A ring of 12 squares around 1/10 of a flux quantum

A · B · ·
C D E F G
H ○ I · ·
J K L · ·

A flux f = 1/10 threads the hole ○, and the lettered unit squares are field-free, with Neumann walls. Bound the lowest eigenvalue λ₁ of the continuum magnetic Laplacian.

Bounds, including those on the difference between two levels, are rounded outwards (lower ones down, upper ones up). Gaps and that difference come from the printed bounds.

For an upper bound, let ψ have constant modulus, and let its phase change only across the strips from the hole to the outside: D, H, I and K of length 1. They add like resistors, to Σ1/length = 4, so λ₁ ≤ (π/5)²/(12×4) ≤ 0.00823.

From below, split ψ into its means on the squares and a remainder, which costs at least π². That gives 1/λ₁ ≤ 1/a + 1/π², where a is the lowest level of the squares' graph Laplacian, with the phase π/5 on JK. Less 0.00409, that matrix has these Gaussian pivots:

square | neighbours | diagonal | pivot
A | C | 0.99591 | 0.996
B | E | 0.99591 | 0.996
C | A D H | 2.99591 | 1.992
D | C E | 1.99591 | 1.494
E | B D F I | 3.99591 | 2.322
F | E G | 1.99591 | 1.565
G | F | 0.99591 | 0.357
H | C J | 1.99591 | 1.239
I | E L | 1.99591 | 1.182
J | H K | 1.99591 | 1.153
K | J L | 1.99591 | 1.129
L | I K | 1.99591 | 1.9×10⁻⁵

All 12 are positive, so a > 0.00409 and λ₁ ≥ 0.00408. On Crouzeix–Raviart triangles of diameter h:

h | edges | Liu's bound | linear Ritz | gap/Ritz | time
1 | 84 | 0.00467 | 0.00627 | 26% | 10 ms
1/2 | 312 | 0.00503 | 0.00568 | 11% | 20 ms
1/4 | 1200 | 0.00520 | 0.00547 | 4.9% | 50 ms
1/8 | 4704 | 0.00528 | 0.00539 | 2.0% | 0.2 s

Given Liu's bound on a higher level, Lehmann–Goerisch with quartic elements encloses two.

f | graph bound | given | λ₁ | λ₂ | strips' bound
1/16 | 0.00159 | λ₃ ≥ 0.511 | 0.002089 to 0.002091 | 0.2962 to 0.2963 | π²/3072 ≤ 0.00322
1/10 | 0.00408 | λ₃ ≥ 0.508 | 0.005330 to 0.005331 | 0.2913 to 0.2914 | π²/1200 ≤ 0.00823
1/8 | 0.00636 | λ₃ ≥ 0.506 | 0.008299 to 0.008301 | 0.2868 to 0.2870 | π²/768 ≤ 0.0129
1/4 | 0.0247 | λ₃ ≥ 0.492 | 0.03213 to 0.03214 | 0.2521 to 0.2522 | π²/192 ≤ 0.0515
3/8 | 0.0518 | λ₃ ≥ 0.483 | 0.06680 to 0.06681 | 0.2057 to 0.2058 | 3π²/256 ≤ 0.116
7/16 | 0.0651 | λ₃ ≥ 0.48 | 0.08326 to 0.08327 | 0.1855 to 0.1856 | 49π²/3072 ≤ 0.158
1/2 | 0.0715 | λ₃ ≥ 0.48 | 0.09081 to 0.09083 | 0.1767 to 0.1768 | π²/48 ≤ 0.206

At f = 1/2 they avoid crossing by 0.0858 to 0.0860, and the lower quartic state has these probabilities, in percent and uncertified:

 7.6    · 14.5    ·    ·
 6.0  8.9 12.3 16.7 20.1
 2.1    ○  7.5    ·    ·
 0.1  0.8  3.4    ·    ·